Levels of a harmonic trap with a Gaussian dimple in two dimensions, bounded by its classical partition function

In the continuum in two dimensions, H = −½∇² + V(r) (ħ = 1, unit mass), with V(r) = r²/2 − 20e^(−8r²). Bound the lowest level E for |m| = 0, 1, 2, 3, 4, 5 and 8, from integrals of the Boltzmann factor e^(−tV). Errors, in brackets, are relative to the kinetic energy.

Bounds are rounded outwards (lower ones down, upper ones up). Errors come from the printed numbers, unless stated otherwise.

Dividing out r^|m| makes each of these levels a ground state in D = 2 + 2|m| dimensions. There the classical partition function is Z = cJ/(0.5t)^(D/2), with J = ∫r^(D−1) e^(−tV) dr and c = 2^(1−D)/Γ(D/2). Golden–Thompson gives e^(−tE) ≤ Z for every t (Symanzik's bound). One can instead bound the kinetic energy by the density's entropy (log-Sobolev), and then use Gibbs' variational principle. That raises the bound to E ≥ (D ln(e/2) − ln Z)/t, which is exact for an oscillator. For comparison, Hardy's inequality gives E ≥ min[V + 0.125(D − 2)²/r²]. From above, ψ = e^(−tV/2) has the energy ⟨V⟩ + 0.125t²⟨V′²⟩, where V′ = r + 320r e^(−8r²). Integrals are enclosed in interval arithmetic, and errors are measured from the middle of a validated node count's interval.

For m = 0, D = 2, c = 1/2 and −6.267 < E < −6.266, with a kinetic energy near 4.72.
- Symanzik, at t = 0.36: J ≈ 16.654 and ln Z ≈ 3.8343, so E ≥ −10.66 (93%).
- Log-Sobolev, at t = 0.34: J ≈ 12.90, so tE is at least about 0.614 − 3.636, and E ≥ −8.89 (56%). Numerically, Gibbs' step causes 79% of the unrounded error.
- The trial state, at t = 0.28: ⟨V⟩ ≈ −6.404 and ⟨V′²⟩ ≈ 729.92, so E ≤ 0.75 (149%).

The log-Sobolev bound in the other sectors:
|m| | c | t | J | ln Z | lower
1 | 1/8 | 0.57 | 13.72 | 3.050 | −3.20 (181%)
2 | 1/64 | 0.82 | 23.77 | 1.684 | 0.19 (178%)
3 | 1/768 | 1.1 | 52.14 | −0.299 | 2.50 (74%)
4 | 1/12288 | 1.3 | 115.5 | −2.513 | 4.29 (28%)
5 | 1/245760 | 1.6 | 265.3 | −5.492 | 5.73 (9.0%)
8 | 1/5284823040 | 2 | 20160.537 | −12.4766226 | 8.999986 (0.00031%)

The other two lower bounds, the trial state's upper bound, and the true level with its uncertified kinetic energy:
|m| | Hardy | Symanzik | trial state | E between | ⟨T⟩
1 | −4.28 (225%) | −5.33 (267%) | 5.91 (185%) | 1.311 and 1.312 | 2.49
2 | 1.99 (62%) | −2.04 (321%) | 6.03 (197%) | 2.964 and 2.965 | 1.56
3 | 2.99 (50%) | 0.27 (185%) | 6.08 (104%) | 3.996 and 3.997 | 2.01
4 | 3.99 (40%) | 1.98 (121%) | 6.35 (54%) | 4.999 and 5.000 | 2.50
5 | 4.99 (34%) | 3.43 (86%) | 6.78 (26%) | 5.999 and 6.000 | 3.00
8 | 7.99 (22%) | 6.54 (55%) | 9.013 (0.29%) | 8.9999999 and 9.0000000 | 4.50

Hardy beats Symanzik for |m| = 1, 2, 3, 4, 5 and 8, and also beats log-Sobolev for |m| = 2 and 3.